Positive kernels for the spin-3/2 chain with Ising couplings (1/2)^(r − 1), short-range XX bonds and short-range Ising bonds

Each site n ∈ ℤ has a spin Sₙ of length 3/2 (ħ = 1), and

H = Σₙ Σᵣ J(r) SᶻₙSᶻₙ₊ᵣ + Σₙ [0.5 (SˣₙSˣₙ₊₁ + SʸₙSʸₙ₊₁) − 1.5 SᶻₙSᶻₙ₊₁],

with J(r) = (1/2)^(r − 1) for every r ≥ 1. Bound the ground-state energy per site, e, with no cut-off on the range.

Bounds are rounded outwards (lower ones down, upper ones up), and each term of a lower bound is rounded down. Gaps and percentages come from the printed numbers.

For a block of ℓ adjacent spins with total spin T, let Q(ℓ) = (Tᶻ)² ≥ 0. Summed over positions, it holds each pair at distance r < ℓ with weight 2(ℓ − r), and each (Sᶻₙ)² with weight ℓ. Since J = 1, 1/2, 1/4, 1/8, 1/16, 1/32, … is convex, the numbers a(ℓ) = [J(ℓ − 1) − 2J(ℓ) + J(ℓ + 1)]/2 are positive: a(4) = 1/32, a(5) = 1/64, a(6) = 1/128, a(7) = 1/256, …. Per site, the sum of a(ℓ)Q(ℓ) over ℓ ≥ 4 is ½G(0) (Sᶻₙ)² + Σᵣ G(r) SᶻₙSᶻₙ₊ᵣ, where G equals J for r ≥ 3 and continues inwards along a straight line, G(2) = 3/8, G(1) = 1/2 and G(0) = 5/8. G is called a positive kernel because this operator is nonnegative. Odd blocks have half-integer spin and Q ≥ 1/4, so it is even at least (1/4)[a(5) + a(7) + …] ≥ 0.0052.

Taking that operator out of H leaves J − G = 1/2 at r = 1 and 1/8 at r = 2, the short-range terms, and the self-energy −(5/16) (Sᶻₙ)². This is the sum of the translates of

K = −(1/2) (Sᶻ₁Sᶻ₂ + Sᶻ₂Sᶻ₃) + (1/8) Sᶻ₁Sᶻ₃ + (1/4) (Sˣ₁Sˣ₂ + Sʸ₁Sʸ₂ + Sˣ₂Sˣ₃ + Sʸ₂Sʸ₃) − (5/48) [(Sᶻ₁)² + (Sᶻ₂)² + (Sᶻ₃)²],

and so at least K's lowest level per site. The sectors of K begin at −1.304 for total Sᶻ = ±½ (12 states), −1.452 for ±3/2 (10), −1.728 for ±5/2 (6), −2.140 for ±7/2 (3) and −171/64 ≈ −2.6719 for ±9/2 (1). So e ≥ −2.6719 + 0.0052 = −2.6667.

A matrix-product state of bond dimension 24, with blocks of over 49 spins bounded piecewise by Cauchy–Schwarz, gives e ≤ −1.410. It has ⟨Q(4)⟩ = 5.14, ⟨Q(5)⟩ = 1.98, ⟨Q(6)⟩ = 0.22, ⟨Q(7)⟩ = 1.98 and ⟨Q(12)⟩ = 0.22. Its Σ a(ℓ)[⟨Q(ℓ)⟩ − min Q(ℓ)] over 4 ≤ ℓ ≤ 49 is 0.216, which is 17% of the gap from −1.410 down to −2.6667.

Using only blocks with ℓ ≥ 6 gives G(0), …, G(4) ≈ 0.2188, 0.1875, 0.15625, 0.1250, 0.0938, so J − G ≈ 0.8125, 0.3438, 0.1250, 0.0312. Sharing each remaining term unevenly among its copies on five spins gives

K = −0.1 Sᶻ₁Sᶻ₂ − 0.24375 Sᶻ₂Sᶻ₃ − 0.24375 Sᶻ₃Sᶻ₄ − 0.1 Sᶻ₄Sᶻ₅ + 0.1 Sᶻ₁Sᶻ₃ + 0.1438 Sᶻ₂Sᶻ₄ + 0.1 Sᶻ₃Sᶻ₅ + 0.0625 Sᶻ₁Sᶻ₄ + 0.0625 Sᶻ₂Sᶻ₅ + 0.0312 Sᶻ₁Sᶻ₅ + 0.1 (Sˣ₁Sˣ₂ + Sʸ₁Sʸ₂) + 0.15 (Sˣ₂Sˣ₃ + Sʸ₂Sʸ₃) + 0.15 (Sˣ₃Sˣ₄ + Sʸ₃Sʸ₄) + 0.1 (Sˣ₄Sˣ₅ + Sʸ₄Sʸ₅) − 0.1094 (Sᶻ₃)².

The lowest sectors of K begin at −1.435 for total Sᶻ = ±½, −1.48464 for ±3/2, −1.439 for ±5/2 and −1.358 for ±7/2. So e ≥ −1.4847 + 0.0013 (odd blocks) − 0.0003 (rounding of the couplings) = −1.4837.

Below, couplings that fit in a cluster are bounded by minimizing over density matrices with equal left and right marginals. The longer ones are each set to their least value, −2.25 J(r), or absorbed in a kernel that equals J at those distances. It is the straight line, or an optimized one that may hold any squares of weighted sums of 25 adjacent spins and reweight the odd blocks. A gap is the distance to −1.410 as a fraction of |e| ≈ 1.410.

spins | ΣJ beyond the cluster | bond by bond | gap | straight line | gap | optimized | gap | its time
3 | 0.50 | −2.475 | 76% | −2.6667 | 89% | −1.488 | 5.5% | 0.2 s
4 | 0.25 | −2.031 | 44% | −1.542 | 9.4% | −1.443 | 2.3% | 0.7 s
5 | 0.13 | −1.803 | 28% | −1.455 | 3.2% | −1.432 | 1.6% | 25 s

Altogether −1.432 ≤ e ≤ −1.410. The lower bound comes from the table's optimized entry for five spins, by a separate certificate that is not printed. On five spins the optimized kernel leaves a gap of 0.022, 18 times smaller than the 0.393 from bounding far bonds one by one. The kernels there, and the uncertified means of SᶻₙSᶻₙ₊ᵣ, are:

r | J | straight-line G | optimized G | mean with the optimized G | in the trial state
0 | – | 0.219 | 0.223 | – | –
1 | 1.0 | 0.188 | 0.207 | 0.557 | 0.640
2 | 0.50 | 0.156 | 0.176 | −0.612 | −0.711
3 | 0.25 | 0.125 | 0.139 | −1.471 | −1.771
4 | 0.13 | 0.094 | 0.100 | −0.706 | −0.699